A particle in an octomino

· · A B C
· · D · ·
· E F · ·
G H · · ·

A to H are unit squares. Bound the lowest eigenvalue λ of the continuum −∇² in the lettered region, with ψ = 0 on its walls. Which shared edges matter most to the lower bound?

Bounds are rounded outwards (lower ones down, upper ones up). Gaps, losses and percentages come from the printed bounds.

Enlarging the region lowers λ, so the enclosing 5×4 box gives λ ≥ π²(1/25 + 1/16) ≥ 1.011. Rounding it into a disc of the same area 8 also lowers it (Faber–Krahn), so λ ≥ 2.4048²π/8 ≥ 2.271. Along a wall-to-wall chord of length ℓ, the kinetic energy is at least π²/ℓ² per unit probability. Summed over the axis-parallel chords through a point, 1/ℓ² is 1/9 + 1/9 = 2/9 in A; 1/9 + 1/4 = 13/36 in F; 1/4 + 1/4 = 1/2 in E and H; 1/9 + 1 = 10/9 in B, C and D; 1/4 + 1 = 5/4 in G. So λ ≥ 2π²/9 ≥ 2.193.

The inscribed 3×1 rectangle ABC gives λ ≤ 10π²/9 ≤ 10.97. A better trial state mixes the normalized ground states of four rectangles, each extended by zero: u₁ on ABC (3×1, level 10.97), u₂ on ADF (1×3, level 10.97), u₃ on EF (2×1, level 12.34) and u₄ on EH (1×2, level 12.34). Where they overlap, (∫uᵢuⱼ, ∫∇uᵢ·∇uⱼ) is (0.128, 0.282) for u₁u₂; (0.214, 0.767) for u₂u₃; (0.360, 1.78) for u₃u₄. These are rounded to the safe side, and ψ = 6u₁ + 10u₂ + 7u₃ + 4u₄ has ∫ψ² ≥ 266.48 and ∫|∇ψ|² ≤ 2534.92, so λ ≤ 9.513.

Hersch's method gives each shared edge its own number p, and adds p∫ψ² over that edge to the energy on one side and −p∫ψ² on the other, which changes nothing in total. Each square then separates into intervals with these Robin coefficients at their ends (∞ at walls), and λ is at least the lowest square's level. The table gives each interval's two coefficients and its ground state, with rounded constants and coordinates measured within the square, and adds up the exact levels, each rounded down.

square | x ends: ground state | y ends: ground state | level ≥
A | (∞, 1.8): sin(2.25x) | (−0.4, ∞): sin(1.26(1−y)) | 5.04 + 1.59 = 6.63
B | (−1.8, 1.9): sinh(1.80(1−x) + 1.8) | (∞, ∞): sin(πy) | −3.24 + 9.86 = 6.62
C | (−1.9, ∞): sinh(1.80(1−x)) | (∞, ∞): sin(πy) | −3.24 + 9.86 = 6.62
D | (∞, ∞): sin(πx) | (−1.7, 0.4): cosh(1.76(1−y) + 0.23) | 9.86 − 3.12 = 6.74
E | (∞, 0.4): sin(1.79x) | (0.5, ∞): sin(1.84(1−y)) | 3.20 + 3.37 = 6.57
F | (−0.4, ∞): sin(1.26(1−x)) | (∞, 1.7): sin(2.22y) | 1.59 + 4.94 = 6.53
G | (∞, −1.9): sinh(1.80x) | (∞, ∞): sin(πy) | −3.24 + 9.86 = 6.62
H | (1.9, ∞): sin(2.27(1−x)) | (∞, −0.5): sin(1.17y) | 5.14 + 1.35 = 6.49

Hence λ ≥ 6.49, set by H. Subdividing tightens this. Each row below uses the optimal p on its grid for the lower bound, and Rayleigh–Ritz with piecewise biquadratic functions for the upper one. Graded parts grow as 1:3:5:… from both ends.

parts per side | numbers p | functions | lower | upper | gap/upper | time
1 | 7 | 15 | 6.56 | 8.42 | 22% | 7 ms
2 equal | 46 | 93 | 7.32 | 8.29 | 12% | 10 ms
4 equal | 220 | 441 | 7.77 | 8.21 | 5.4% | 30 ms
8 equal | 952 | 1905 | 7.99 | 8.19 | 2.4% | 90 ms
8 graded | 952 | 1905 | 8.066 | 8.167 | 1.2% | 90 ms
16 graded | 3952 | 7905 | 8.135 | 8.164 | 0.36% | 0.5 s

The certificate's 6.49 closes 72% of the gap between Faber–Krahn's 2.271 and the upper bound 8.164.

The undivided squares give 6.569 with optimal p. Here one edge at a time is held at p = 0, a plain Neumann cut, and the others are re-optimized.

edge | size of its best p | λ ≥ | loss
G–H | 1.92 | 5.621 | 0.948
D–F | 1.76 | 5.635 | 0.934
E–H | 0.48 | 6.096 | 0.473
E–F | 0.41 | 6.135 | 0.434
A–B | 1.82 | 6.509 | 0.060
A–D | 0.44 | 6.559 | 0.010
B–C | 1.92 | 6.568 | 0.001